Traces of powers of H for the XYZ model on a triangle

Each site has a spin ½ with Pauli matrices X, Y, Z, and a string is a product of these. From symmetries and four moments of the spectrum, bound the lowest eigenvalue E₀ of
  (a) H = −3X₁X₂ − 3X₁X₃ − 3X₂X₃ − Y₁Y₂ − Y₁Y₃ − Y₂Y₃ + 3Z₁Z₂ + 3Z₁Z₃ + 3Z₂Z₃
  (b) H = −X₁X₂ − X₁X₃ − X₂X₃ − Y₁Y₂ − Y₁Y₃ − Y₂Y₃ + Z₁Z₂ + Z₁Z₃ + Z₂Z₃

Bounds are rounded outwards (lower ones down, upper ones up). Percentages come from the rounded numbers as printed.

(a) Let τ be the trace divided by 8, which picks out the constant term. Then τ(H) = 0 and τ(H²) = 9 + 9 + 9 + 1 + 1 + 1 + 9 + 9 + 9 = 57. The commuting pairs give
  2(−3X₁X₂)(−3X₁X₃) = 18X₂X₃
  2(−3X₁X₂)(−3X₂X₃) = 18X₁X₃
  2(−3X₁X₂)(−Y₁Y₂) = −6Z₁Z₂
  2(−3X₁X₂)(3Z₁Z₂) = 18Y₁Y₂
  2(−3X₁X₃)(−3X₂X₃) = 18X₁X₂
  2(−3X₁X₃)(−Y₁Y₃) = −6Z₁Z₃
  2(−3X₁X₃)(3Z₁Z₃) = 18Y₁Y₃
  2(−3X₂X₃)(−Y₂Y₃) = −6Z₂Z₃
  2(−3X₂X₃)(3Z₂Z₃) = 18Y₂Y₃
  2(−Y₁Y₂)(−Y₁Y₃) = 2Y₂Y₃
  2(−Y₁Y₂)(−Y₂Y₃) = 2Y₁Y₃
  2(−Y₁Y₂)(3Z₁Z₂) = 6X₁X₂
  2(−Y₁Y₃)(−Y₂Y₃) = 2Y₁Y₂
  2(−Y₁Y₃)(3Z₁Z₃) = 6X₁X₃
  2(−Y₂Y₃)(3Z₂Z₃) = 6X₂X₃
  2(3Z₁Z₂)(3Z₁Z₃) = 18Z₂Z₃
  2(3Z₁Z₂)(3Z₂Z₃) = 18Z₁Z₃
  2(3Z₁Z₃)(3Z₂Z₃) = 18Z₁Z₂
so H² = 57 + 24X₂X₃ + 24X₁X₃ + 12Z₁Z₂ + 20Y₁Y₂ + 24X₁X₂ + 12Z₁Z₃ + 20Y₁Y₃ + 12Z₂Z₃ + 20Y₂Y₃. Pairing equal strings, τ(H³) = −3·24 − 3·24 − 3·24 − 20 − 20 − 20 + 3·12 + 3·12 + 3·12 = −168 and τ(H⁴) = 57² + 24² + 24² + 12² + 20² + 24² + 12² + 20² + 12² + 20² = 6609.

By Samuelson's inequality, a value taken by a fraction w of a list is within √(variance·(1/w − 1)) of its mean. With w = 1/8, E₀ ≥ −√(57·7) = −√399 ≥ −19.9750. But X₁X₂X₃ and Z₁Z₂Z₃ commute with H and anticommute with each other, so every level is at least double. Then w = 1/4 and E₀ ≥ −3√19 ≥ −13.0767.

The same inequality holds for the spectrum of (H − 11/2)². For (H − a)², the mean is τ(H²) + a² and the variance is τ(H⁴) − τ(H²)² − 4aτ(H³) + 4a²τ(H²). Here the mean is 57 + 121/4 = 349/4 and the variance is 6609 − 3249 + 3696 + 6897 = 13953. So (E₀ − 11/2)² ≤ 349/4 + √(13953·3) = 349/4 + 3√4651, and E₀ ≥ −11.5835.

The best mixed state proportional to (H − b)² has as its energy the lower root of τ(H²)x² − τ(H³)x − τ(H²)². From 57x² + 168x − 3249 = 0, E₀ ≤ −9.1660. To do better, take the state (unnormalized, with Z = 1 on ↑):
  |↑↑↑⟩ − 7|↑↑↓⟩ − 7|↑↓↑⟩ + 3|↑↓↓⟩ − 7|↓↑↑⟩ + 3|↓↑↓⟩ + 3|↓↓↑⟩ − 2|↓↓↓⟩ on sites 1, 2 and 3, with ⟨X₁X₂⟩ = ⟨X₁X₃⟩ = ⟨X₂X₃⟩ = 150/179, ⟨Y₁Y₂⟩ = ⟨Y₁Y₃⟩ = ⟨Y₂Y₃⟩ = 82/179, ⟨Z₁Z₂⟩ = ⟨Z₁Z₃⟩ = ⟨Z₂Z₃⟩ = −53/179
This gives ⟨H⟩ = −3·(150/179) − 3·(150/179) − 3·(150/179) − 82/179 − 82/179 − 82/179 + 3·(−53/179) + 3·(−53/179) + 3·(−53/179) = −2073/179 ≤ −11.5810.

Hence −11.5835 ≤ E₀ ≤ −11.5810, a gap of 0.022% of the trial energy's depth below the spectrum's mean (at 0). Numerically (uncertified) E₀ ≈ −11.58301, so the upper bound has 80% of the slack.

(b) Here τ(H²) = 1 + 1 + 1 + 1 + 1 + 1 + 1 + 1 + 1 = 9. The commuting pairs give
  2(−X₁X₂)(−X₁X₃) = 2X₂X₃
  2(−X₁X₂)(−X₂X₃) = 2X₁X₃
  2(−X₁X₂)(−Y₁Y₂) = −2Z₁Z₂
  2(−X₁X₂)(Z₁Z₂) = 2Y₁Y₂
  2(−X₁X₃)(−X₂X₃) = 2X₁X₂
  2(−X₁X₃)(−Y₁Y₃) = −2Z₁Z₃
  2(−X₁X₃)(Z₁Z₃) = 2Y₁Y₃
  2(−X₂X₃)(−Y₂Y₃) = −2Z₂Z₃
  2(−X₂X₃)(Z₂Z₃) = 2Y₂Y₃
  2(−Y₁Y₂)(−Y₁Y₃) = 2Y₂Y₃
  2(−Y₁Y₂)(−Y₂Y₃) = 2Y₁Y₃
  2(−Y₁Y₂)(Z₁Z₂) = 2X₁X₂
  2(−Y₁Y₃)(−Y₂Y₃) = 2Y₁Y₂
  2(−Y₁Y₃)(Z₁Z₃) = 2X₁X₃
  2(−Y₂Y₃)(Z₂Z₃) = 2X₂X₃
  2(Z₁Z₂)(Z₁Z₃) = 2Z₂Z₃
  2(Z₁Z₂)(Z₂Z₃) = 2Z₁Z₃
  2(Z₁Z₃)(Z₂Z₃) = 2Z₁Z₂
so H² = 9 + 4X₂X₃ + 4X₁X₃ + 4Y₁Y₂ + 4X₁X₂ + 4Y₁Y₃ + 4Y₂Y₃. Pairing equal strings, τ(H³) = −4 − 4 − 4 − 4 − 4 − 4 = −24 and τ(H⁴) = 9² + 4² + 4² + 4² + 4² + 4² + 4² = 177.

With w = 1/8, E₀ ≥ −√(9·7) = −3√7 ≥ −7.9373. Again every level is at least double. Then w = 1/4 and E₀ ≥ −3√3 ≥ −5.1962.

The same inequality holds for the spectrum of (H − 2)². Here the mean is 9 + 4 = 13 and the variance is 177 − 81 + 192 + 144 = 432. So (E₀ − 2)² ≤ 13 + √(432·3) = 49, and E₀ ≥ −5.

From 9x² + 24x − 81 = 0, E₀ ≤ −4/3 − √97/3 ≤ −4.6162. To do better, take the state:
  |↑↓↓⟩ + |↓↑↓⟩ + |↓↓↑⟩ on sites 1, 2 and 3, with ⟨X₁X₂⟩ = ⟨X₁X₃⟩ = ⟨Y₁Y₂⟩ = ⟨Y₁Y₃⟩ = ⟨X₂X₃⟩ = ⟨Y₂Y₃⟩ = 2/3, ⟨Z₁Z₂⟩ = ⟨Z₁Z₃⟩ = ⟨Z₂Z₃⟩ = −1/3
This gives ⟨H⟩ = −2/3 − 2/3 − 2/3 − 2/3 − 2/3 − 2/3 − 1/3 − 1/3 − 1/3 = −5. The bounds meet, so E₀ = −5.